Bounds on ground-state correlations in the extended Hubbard model on the simple cubic lattice at n = 7/8

Spin-½ electrons move on an infinite three-dimensional lattice. The bond vectors, in the lattice basis, are (1,0,0), (0,1,0), (0,0,1). Each site has six bonds.

  H = Σ_bonds [−t T_ij + V n_i n_j] + Σ_sites U d_i,

with T_ij = Σ_σ (c†_iσ c_jσ + h.c.), n_i = n_i↑ + n_i↓ and d_i = n_i↑ n_i↓. Here t = 1, V = 1.5 and U = 2. There are n = 7/8 electrons per site, and e is the ground-state energy per site. What can be proved about ⟨d(000)⟩ and ⟨T(000,001)⟩ and about other local means, in any ground state averaged over the translations and point symmetries of H? Sites are named by position, so 100 is the site at (1,0,0).

Bounds and proved ranges are rounded outwards (lower ends down, upper ends up), and a tiny safety margin can shift even round values. Percentages and ratios come from the printed numbers.

Averaging also over spin rotations changes none of the means bounded here. The state's expectation values (moments) have the given density, and obey four more kinds of constraint. Minimizing and maximizing a mean over all symmetric moments that do so is a semidefinite program, whose dual certifies the range.

Positivity: ⟨O†O⟩ ≥ 0 for every O on one bond, and for all linear combinations of the following. Operators are taken from windows: those of radius 0 and 1, counted in bonds, around the sites 000 001 010 011 100 101 110 111 hold 8 and 32 sites. The largest supplies c_i; b_i. That of radius 0 supplies S_i; {n_i, n_i²}; c_i c_i; c†_i c_j; c_i c_j; ñ_i c_j; S_i c_j; c†_i c_j c_j; S_i S_j; S_i c_l. Here a pair i, j is a bond; l is two bonds from i; ñ_i = n_i − 1; b_iσ = (2n_i,−σ − 1)c_iσ; S is the spin. Adjoints and all spin components are included. Positivity is also imposed for all O on the sites 000 001 010 011. These involve 398 moments and give e ≥ −0.098.

Energy: a ground state lies below every trial state. Uncorrelated sites, filled at random so as to minimize just the on-site terms, have energy 441/128. A Hartree–Fock state in a doubled cell (local spins up to 0.13, a net spin of 0.06 per site, densities that differ by up to 1.61 on equivalent sites) gives e ≤ 0.299. Separate rods holding 2/3 of the bonds, in matrix-product states of bond dimension 50, give e ≤ 1.408. So the moments' energy is held below 0.299.

Stationarity: ⟨[H, O]⟩ = 0 for every number-conserving O. A search among O of low degree gave no independent equations with no new moments.

Stability: the state is a ground state of H − μN for some chemical potential μ, so ⟨O†[H − μN, O]⟩ ≥ 0. This is imposed for linear combinations of one-site operators from the window of radius 0. Since μ is unknown, they have to conserve N. For Hermitian O it is the sum rule ⟨[O, [H, O]]⟩ ≥ 0, and with X_ij = Σ_σ (c†_iσ c_jσ + h.c.) n_i,−σ:
  O = d(000) gives 6⟨X(000,001)⟩ ≥ 0;
  O = n(000) gives 6⟨T(000,001)⟩ ≥ 0.

The table has the proved ranges as constraints are added, and then as some are weakened again.
constraints | ⟨d(000)⟩ | ⟨T(000,001)⟩ | seconds
single bonds and energy | 0.023 to 0.437 | 0.150 to 1.751 | <0.1
positivity and energy | 0.215 to 0.424 | 0.167 to 0.663 | 12
+ stationarity | 0.215 to 0.424 | 0.167 to 0.663 | 10
+ stability | 0.215 to 0.424 | 0.167 to 0.663 | 10
no energy ceiling | 0.000 to 0.438 | −0.001 to 0.729 | 8
no energy ceiling and no stability | 0.000 to 0.438 | −0.729 to 0.729 | 8
For ⟨d(000)⟩, stationarity leaves the range as it is. With no ceiling it is 2.1 times as wide. For ⟨T(000,001)⟩, stationarity leaves the range as it is. With no ceiling it is 1.5 times as wide, and there stability cuts 50% of the range.

With all constraints, and P_ij = c†_i↑ c†_i↓ c_j↓ c_j↑ + h.c., the proved ranges are these, beside uncertified values.
mean | bonds apart | proved range | best trial state
⟨d(000)⟩ | 0 | 0.215 to 0.424 | 0.346
⟨T(000,001)⟩ | 1 | 0.167 to 0.663 | 0.288
⟨T(000,011)⟩ | 2 | −0.195 to 0.238 | 0.051
⟨S(000)·S(001)⟩ | 1 | −0.104 to 0.028 | −0.008
⟨S(000)·S(011)⟩ | 2 | −0.072 to 0.068 | 0.008
⟨n(000) n(001)⟩ | 1 | 0.011 to 0.400 | 0.104
⟨n(000) n(011)⟩ | 2 | 1.011 to 1.672 | 1.415
⟨P(000,001)⟩ | 1 | −0.235 to 0.328 | 0.010

The sign of the spin correlation is left open for ⟨S(000)·S(001)⟩ and ⟨S(000)·S(011)⟩. The energy itself is known to 13% of the 3.146 gained over the uncorrelated sites: −0.098 ≤ e ≤ 0.299.